Lowest energy at 6 flux quanta per cell in a square lattice with plane group p4mm

A spinless charge in the infinite plane has H = (−i∇ − A)² + V, with

V = 0.3 C₁ − 0.05 C₂
C₁ = cos x cos y
C₂ = cos 3x + cos 3y

Lengths are in units of a/2π and energies of (2πħ/a)²/2m, for a square of side a. Reciprocal vectors G = (h, j) have integer entries, and |G|² = h² + j². The field B = curl A is uniform, and B times the cell's area is 2π × 6. Bound the bottom E₀ of the spectrum.

Bounds are rounded outwards (lower ones down, upper ones up) unless marked ≈, and the factors exp(−X/2) and √(1 − exp(−X)) below are rounded up. Percentages come from the printed numbers.

The cell's area is 4π², so B ≈ 0.9549297, and without V the Landau levels are (2n + 1)B. Term by term V ≥ −(0.3×1 + 0.05×2) = −0.4, and subdividing the cell proves V ≥ v = −0.31. Hence E₀ ≥ B + v ≥ 0.644. By the diamagnetic inequality, E₀ is also at least its value with no field, which plane waves put above −0.012. To mix the two, let K = (−i∇ − A)² ≥ B and write H = 0.9K + (0.1K + V). The bracket is at least the bottom of −0.1∇² + V, which plane waves put above −0.097. So E₀ ≥ 0.9B − 0.097 ≥ 0.762, better than either.

Let P project on the lowest Landau level. It turns a wave exp(iG·r) into exp(−X/2) times a unitary, with X = |G|²/2B. These are the waves of V and V²:

wave | G² | sum of coefficients' sizes ≤ | X | exp(−X/2) ≤
C₁ | 2 | 1 | 1.047 | 0.593
C₂ | 9 | 2 | 4.71 | 0.095
C₃ = cos 2x + cos 2y | 4 | 2 | 2.094 | 0.351
C₄ = cos 2x cos y + cos x cos 2y | 5 | 2 | 2.618 | 0.271
C₅ = cos 2x cos 2y | 8 | 1 | 4.19 | 0.124
C₆ = cos 4x cos y + cos x cos 4y | 17 | 2 | 8.90 | 0.012
C₇ = cos 3x cos 3y | 18 | 1 | 9.425 | 0.009
C₈ = cos 6x + cos 6y | 36 | 2 | 18.8 | 0.001

So ‖PVP‖ ≤ 0.3×0.593 + 0.1×0.095 = 0.1874. Each wave leaks out of the level with amplitude √(1 − exp(−X)), so the squared coupling to higher levels is at most (0.3×0.806 + 0.1×0.996)² ≤ 0.1166. It's also at most ‖PV²P‖, and
V² = 0.025 + 0.0225 C₃ − 0.015 C₄ + 0.0225 C₅ − 0.015 C₆ + 0.005 C₇ + 0.00125 C₈
makes that at most 0.025 + 0.045×0.351 + 0.03×0.271 + 0.0225×0.124 + 0.03×0.012 + 0.005×0.009 + 0.0025×0.001 ≤ 0.0522. The two blocks of H are at least B − 0.1874 ≥ 0.7675 and 3B + v ≥ 2.5547. The 2×2 matrix with that diagonal and squared coupling 0.0522 gives E₀ ≥ 0.738, which is no improvement. From above, the level's Gaussian state damps each wave by exp(−X). Centred at (0, 1)π, where C₁ ≈ −1.00 and C₂ ≈ 0, it gives E₀ ≤ 0.850.

The unitaries for (1, 0) and (0, 1) commute up to exp(±2πi × 1/6), so they reduce to 6×6 clock and shift matrices, times phases exp(iθ₁) and exp(iθ₂). Now let P keep N levels. At each θ, Ritz's method gives an upper bound. Any E < (2N + 1)B + v is a lower one if no eigenvalue falls below it on subtracting [PV²P − (PVP)²]/[(2N + 1)B + v − E] (Schur). The best state's energy is stationary in θ, so a grid of half-spacing δ misses it by at most ½Σ|V(G)|(|h| + |j|)²δ² ≈ 1.05δ², an allowance that the lower bounds include.

N | (2N + 1)B + v | E₀ ≥ | E₀ ≤ | width/(B − E₀) | allowance for θ | time
1 | 2.55 | 0.8247 | 0.8336 | 7.0% | 9.9×10⁻⁵ | 0.2 s
2 | 4.46 | 0.8280 | 0.8308 | 2.2% | 1.1×10⁻⁵ | 0.3 s
4 | 8.28 | 0.82856 | 0.82897 | 0.32% | 1.1×10⁻⁵ | 0.6 s
8 | 15.92 | 0.828649 | 0.828681 | 0.025% | 1.1×10⁻⁵ | 1.1 s
14 | 27.38 | 0.828652 | 0.828664 | 0.0095% | 1.1×10⁻⁵ | 2.5 s

So 0.828652 ≤ E₀ ≤ 0.828664, and the lattice lowers the energy by between 0.126265 and 0.126278. The lowest level's upper bound alone finds 96% of the proved 0.126265. At other fields:

flux quanta | B | E₀ | B − E₀
0 | 0 | [−0.012, −0.011] | [0.011, 0.012]
3 | 0.4775 | [0.397, 0.398] | [0.079, 0.081]
6 | 0.9549297 | [0.828652, 0.828664] | [0.126265, 0.126278]
12 | 1.9099 | [1.726, 1.727] | [0.182, 0.184]